A pentagon in the magnetic field B = 2

The vertices are (0, 0), (4, 0), (4, 3), (1, 3) and (0, 2). Bound the lowest eigenvalue λ₁ of the continuum (−i∇ − A)², with curl A = B and hard walls.

Bounds, including that on |A|, are rounded outwards (lower ones down, upper ones up). Percentages come from the printed bounds.

The flux is 2×11.5/2π = 3.66 quanta. Take A = B(−0.6y + 0.9, 0.4x − 0.8).

corner | A/B | squared
(0, 0) | (0.9, −0.8) | 1.45
(4, 0) | (0.9, 0.8) | 1.45
(4, 3) | (−0.9, 0.8) | 1.45
(1, 3) | (−0.9, −0.4) | 0.97
(0, 2) | (−0.3, −0.8) | 0.73

So |A| ≤ 1.21B, and by the triangle inequality no √λₙ moves faster than 1.21 per unit of B. If the bound so carried for level n exceeds Ritz value n − 1, Lehmann–Goerisch restores tight lower bounds below n. Each step thus spends at least one level. At B = 0, where Lehmann–Goerisch starts the chain from Liu's bound on a higher level, 1.7560 ≤ λ₁ ≤ 1.7561. Each row carries one bound to the next field, checks it against the Ritz value below it, and encloses λ₁ there.

at the old B | new B | carried bound | Ritz | λ₁
λ₂₈ ≥ 36.78 | 0.02 | (√36.78 − 0.0242)² ≥ 36.48 | λ₂₇ ≤ 35.38 | 1.756 to 1.757
λ₂₇ ≥ 34.88 | 0.04 | (√34.88 − 0.0242)² ≥ 34.59 | λ₂₆ ≤ 33.52 | 1.756 to 1.757
λ₂₃ ≥ 31.22 | 0.08 | (√31.22 − 0.0484)² ≥ 30.68 | λ₂₂ ≤ 29.74 | 1.757 to 1.758
λ₂₂ ≥ 29.47 | 0.14 | (√29.47 − 0.0726)² ≥ 28.68 | λ₂₁ ≤ 28.22 | 1.759 to 1.760
λ₂₀ ≥ 27.36 | 0.18 | (√27.36 − 0.0484)² ≥ 26.85 | λ₁₉ ≤ 25.95 | 1.761 to 1.762
λ₁₉ ≥ 25.72 | 0.24 | (√25.72 − 0.0726)² ≥ 24.98 | λ₁₈ ≤ 24.48 | 1.766 to 1.767
λ₁₇ ≥ 23.63 | 0.34 | (√23.63 − 0.121)² ≥ 22.46 | λ₁₆ ≤ 22.18 | 1.776 to 1.777
λ₁₆ ≥ 22.05 | 0.44 | (√22.05 − 0.121)² ≥ 20.92 | λ₁₅ ≤ 20.59 | 1.790 to 1.791
λ₁₅ ≥ 20.50 | 0.56 | (√20.50 − 0.1452)² ≥ 19.20 | λ₁₄ ≤ 19.01 | 1.812 to 1.813
λ₁₄ ≥ 18.90 | 0.58 | (√18.90 − 0.0242)² ≥ 18.69 | λ₁₃ ≤ 18.41 | 1.816 to 1.817
λ₁₃ ≥ 18.34 | 0.62 | (√18.34 − 0.0484)² ≥ 17.92 | λ₁₂ ≤ 17.71 | 1.824 to 1.825
λ₁₂ ≥ 17.64 | 0.7 | (√17.64 − 0.0968)² ≥ 16.83 | λ₁₁ ≤ 16.58 | 1.843 to 1.844
λ₁₁ ≥ 16.51 | 0.94 | (√16.51 − 0.2904)² ≥ 14.23 | λ₁₀ ≤ 14.07 | 1.912 to 1.913
λ₁₀ ≥ 14.04 | 1.08 | (√14.04 − 0.1694)² ≥ 12.79 | λ₉ ≤ 12.75 | 1.961 to 1.962
λ₉ ≥ 12.62 | 1.16 | (√12.62 − 0.0968)² ≥ 11.94 | λ₈ ≤ 11.82 | 1.992 to 1.993
λ₇ ≥ 11.52 | 1.48 | (√11.52 − 0.3872)² ≥ 9.041 | λ₆ ≤ 8.969 | 2.136 to 2.137
λ₆ ≥ 8.946 | 1.62 | (√8.946 − 0.1694)² ≥ 7.961 | λ₅ ≤ 7.840 | 2.208 to 2.209
λ₅ ≥ 7.831 | 1.76 | (√7.831 − 0.1694)² ≥ 6.911 | λ₄ ≤ 6.849 | 2.286 to 2.287
λ₄ ≥ 6.837 | 2 | (√6.837 − 0.2904)² ≥ 5.402 | λ₃ ≤ 4.976 | 2.43194 to 2.43198

After 19 steps with 586 quintic functions (7.8 s), 2.43194 ≤ λ₁ ≤ 2.43198, a width of 0.0059% of the magnetic shift, which is about 2.43198 − 1.7560 = 0.67598. Also 3.401 ≤ λ₂ ≤ 3.402 and 4.974 ≤ λ₃ ≤ 4.976. The Landau bound λ₁ ≥ B reaches 82% of λ₁, and the diamagnetic bound, which is the field-free 1.7560, reaches 72%. Uncertified, the field-free state has the position covariance C ≈ [0.500, 0.017; 0.017, 0.289], so its shift B² det C/tr C ≈ 0.731 in the best linear gauge is 1.08 times the true one.